A one-dimensional cluster ABCD with contact forces

The real line holds one particle A of mass 1, one particle B of mass 1, one particle C of mass 2 and one particle D of mass 1. H = Σpᵢ²/2mᵢ + Σgᵢⱼδ(xᵢ − xⱼ) over six pairs (ħ = 1), where g(AB) = 0, g(AC) = −1, g(AD) = −2, g(BC) = −2, g(BD) = −1 and g(CD) = −1. Is ABCD stable, and where is the bottom E of its spectrum?

Decimal bounds, including those on the margin of stability, are rounded outwards (lower ones down, upper ones up). Percentages come from the printed bounds.

A pair of reduced mass μ has the cusp exp(−κ|x|), with κ = −μg: κ(AB) = 0 × 1/2 = 0, κ(AC) = 1 × 2/3 = 2/3, κ(AD) = 2 × 1/2 = 1, κ(BC) = 2 × 2/3 = 4/3, κ(BD) = 1 × 1/2 = 1/2 and κ(CD) = 1 × 2/3 = 2/3. So AC is bound at −½ × 2/3 × 1 = −1/3, AD is bound at −½ × 1 × 2 = −1, BC is bound at −½ × 4/3 × 2 = −4/3, BD is bound at −½ × 1/2 × 1 = −1/4 and CD is bound at −½ × 2/3 × 1 = −1/3.

Hall–Post: the internal kinetic energy is the sum of the pairs' relative ones with weights (mᵢ + mⱼ)/5, and each weight divides that pair's energy. That gives E ≥ −(1/3)/(3/5) − 1/(2/5) − (4/3)/(3/5) − (1/4)/(2/5) − (1/3)/(3/5) = −155/24 ≥ −6.4584.

Barta: E is at least the least Hψ/ψ of any positive ψ. The product ψ of the six cusps cancels every δ, and decays in each gap at the rate a = Σκ of the pairs spanning it. With vᵢ = −∂ᵢ ln ψ/mᵢ, the twelve orderings up to reflection have
ordering | a | v | Hψ/ψ = −Σ½mv² | probability, rounded to sum to 1
ABCD | 5/3, 7/2, 13/6 | −5/3, −11/6, 2/3, 13/6 | −211/36 | 0.0698
ABDC | 5/3, 7/2, 8/3 | −5/3, −11/6, 5/6, 4/3 | −187/36 | 0.0567
ACBD | 5/3, 3, 13/6 | −5/3, −2/3, 5/6, 13/6 | −163/36 | 0.0814
ACDB | 5/3, 3, 11/6 | −5/3, −2/3, 7/6, 11/6 | −151/36 | 0.0962
ADBC | 5/3, 11/6, 8/3 | −5/3, −1/6, −5/6, 4/3 | −127/36 | 0.1082
ADCB | 5/3, 11/6, 11/6 | −5/3, −1/6, 0, 11/6 | −37/12 | 0.1574
BACD | 11/6, 7/2, 13/6 | −11/6, −5/3, 2/3, 13/6 | −211/36 | 0.0634
BADC | 11/6, 7/2, 8/3 | −11/6, −5/3, 5/6, 4/3 | −187/36 | 0.0515
BCAD | 11/6, 11/6, 13/6 | −11/6, 0, −1/3, 13/6 | −49/12 | 0.1211
BDAC | 11/6, 3, 8/3 | −11/6, −7/6, 1/3, 4/3 | −151/36 | 0.0601
CABD | 8/3, 3, 13/6 | −4/3, −1/3, 5/6, 13/6 | −163/36 | 0.0509
CBAD | 8/3, 11/6, 13/6 | −4/3, 5/6, −1/3, 13/6 | −163/36 | 0.0833
The least value, in ABCD and BACD, proves E ≥ −211/36 ≥ −5.8612. The probabilities go as 1/Πa, and averaging with their unrounded values gives E ≤ −4.3359.

The v need not be a gradient. Squaring ∂ᵢ + mᵢvᵢ proves E ≥ −max Σ½mv² whenever the separation speeds of two neighbours, before and after their exchange, add up to at least −2g: 0 for AB, 2 for AC, 4 for AD, 4 for BC, 2 for BD and 2 for CD. The optimum rounds to this, with v reversed and negated in mirror images.
ordering | v | Σ½mv²
ABCD | −1.42, −1.64, 0.6, 1.84 | 4.4058
ABDC | −1.56, −1.62, 0.56, 1.32 | 4.4282
ACBD | −1.6, −0.73, 1.03, 2.03 | 4.4038
ACDB | −1.78, −0.61, 0.99, 1.99 | 4.4264
ADBC | −2.03, −0.36, −0.54, 1.46 | 4.40265
ADCB | −2.06, −0.29, 0.11, 2.11 | 4.402
BACD | −1.61, −1.39, 0.53, 1.93 | 4.40545
BADC | −1.63, −1.57, 0.67, 1.27 | 4.39825
BCAD | −1.99, −0.1, −0.02, 2.21 | 4.4323
BDAC | −1.87, −1.27, 0.49, 1.32 | 4.41735
CABD | −1.34, −0.21, 0.75, 2.15 | 4.41015
CBAD | −1.35, 0.76, −0.2, 2.13 | 4.39975
In ADCB, for instance, AD has 1.77 + 2.23 = 4 with DACB, DC has 0.4 + 1.6 = 2 with ACDB and CB has 2 + 2 = 4 with ADBC. Hence E ≥ −4.4323.

For an upper bound, let the rate in a gap depend freely on the two groups that it separates: a = 1.8 for A–BCD, 1.9 for B–ACD, 2.7 for C–ABD, 2.1 for D–ABC, 3.3 for AB–CD, 3 for AC–BD and 2.1 for AD–BC.
ordering | probability | v | Σ½mv² | contacts Σga
ABCD | 0.0780 | −1.8, −1.5, 0.6, 2.1 | 5.310 | −6.6 − 2.1 = −8.7
ABDC | 0.0607 | −1.8, −1.5, 0.6, 1.35 | 4.748 | −3.3 − 2.7 = −6
ACBD | 0.0858 | −1.8, −0.6, 0.9, 2.1 | 4.590 | −1.8 − 6 − 2.1 = −9.9
ACDB | 0.0949 | −1.8, −0.6, 1.1, 1.9 | 4.390 | −1.8 − 3 − 1.9 = −6.7
ADBC | 0.0954 | −1.8, −0.3, −0.6, 1.35 | 3.668 | −3.6 − 2.1 − 5.4 = −11.1
ADCB | 0.1355 | −1.8, −0.3, 0.1, 1.9 | 3.480 | −3.6 − 2.1 − 3.8 = −9.5
BACD | 0.0739 | −1.9, −1.4, 0.6, 2.1 | 5.350 | −3.3 − 2.1 = −5.4
BADC | 0.0575 | −1.9, −1.4, 0.6, 1.35 | 4.788 | −6.6 − 2.7 = −9.3
BCAD | 0.1162 | −1.9, −0.1, 0, 2.1 | 4.020 | −3.8 − 2.1 − 4.2 = −10.1
BDAC | 0.0632 | −1.9, −1.1, 0.3, 1.35 | 4.278 | −1.9 − 6 − 2.7 = −10.6
CABD | 0.0572 | −1.35, −0.3, 0.9, 2.1 | 4.478 | −2.7 − 2.1 = −4.8
CBAD | 0.0817 | −1.35, 0.6, 0, 2.1 | 4.208 | −5.4 − 4.2 = −9.6
The unrounded entries give E ≤ −4.3682, and sums of 3, 8 and 24 such functions give −4.3754, −4.3834 and −4.3877 (1.2 s).

Against E ≤ −4.3877, relative gaps are 47% for Hall–Post, 34% for Barta and 0.54% for the unrounded v, whose bound is −4.4112 (30 ms). Uncertified, the optimum's multipliers (and the trial state) give probability 0.119 (0.129) to ADCB, 0.111 (0.115) to BCAD and 0.086 (0.094) to ADBC, the trial state's three likeliest orderings, while ⟨δ⟩ is 0.78 (0.81) for AB, 1.11 (1.12) for AC, 1.23 (1.22) for AD, 1.51 (1.50) for BC, 1.02 (1.00) for BD and 1.21 (1.20) for CD.

The same bound on the fragments gives thresholds of at least −2.3705 for A + BCD, −7/3 for AD + BC, at least −2.1672 for B + ACD, at least −1.6988 for D + ABC, at least −1.3102 for C + ABD, −7/12 for AC + BD and −1/3 for AB + CD. So ABCD is stable, by at least 2.0172, or about 46% of |E|.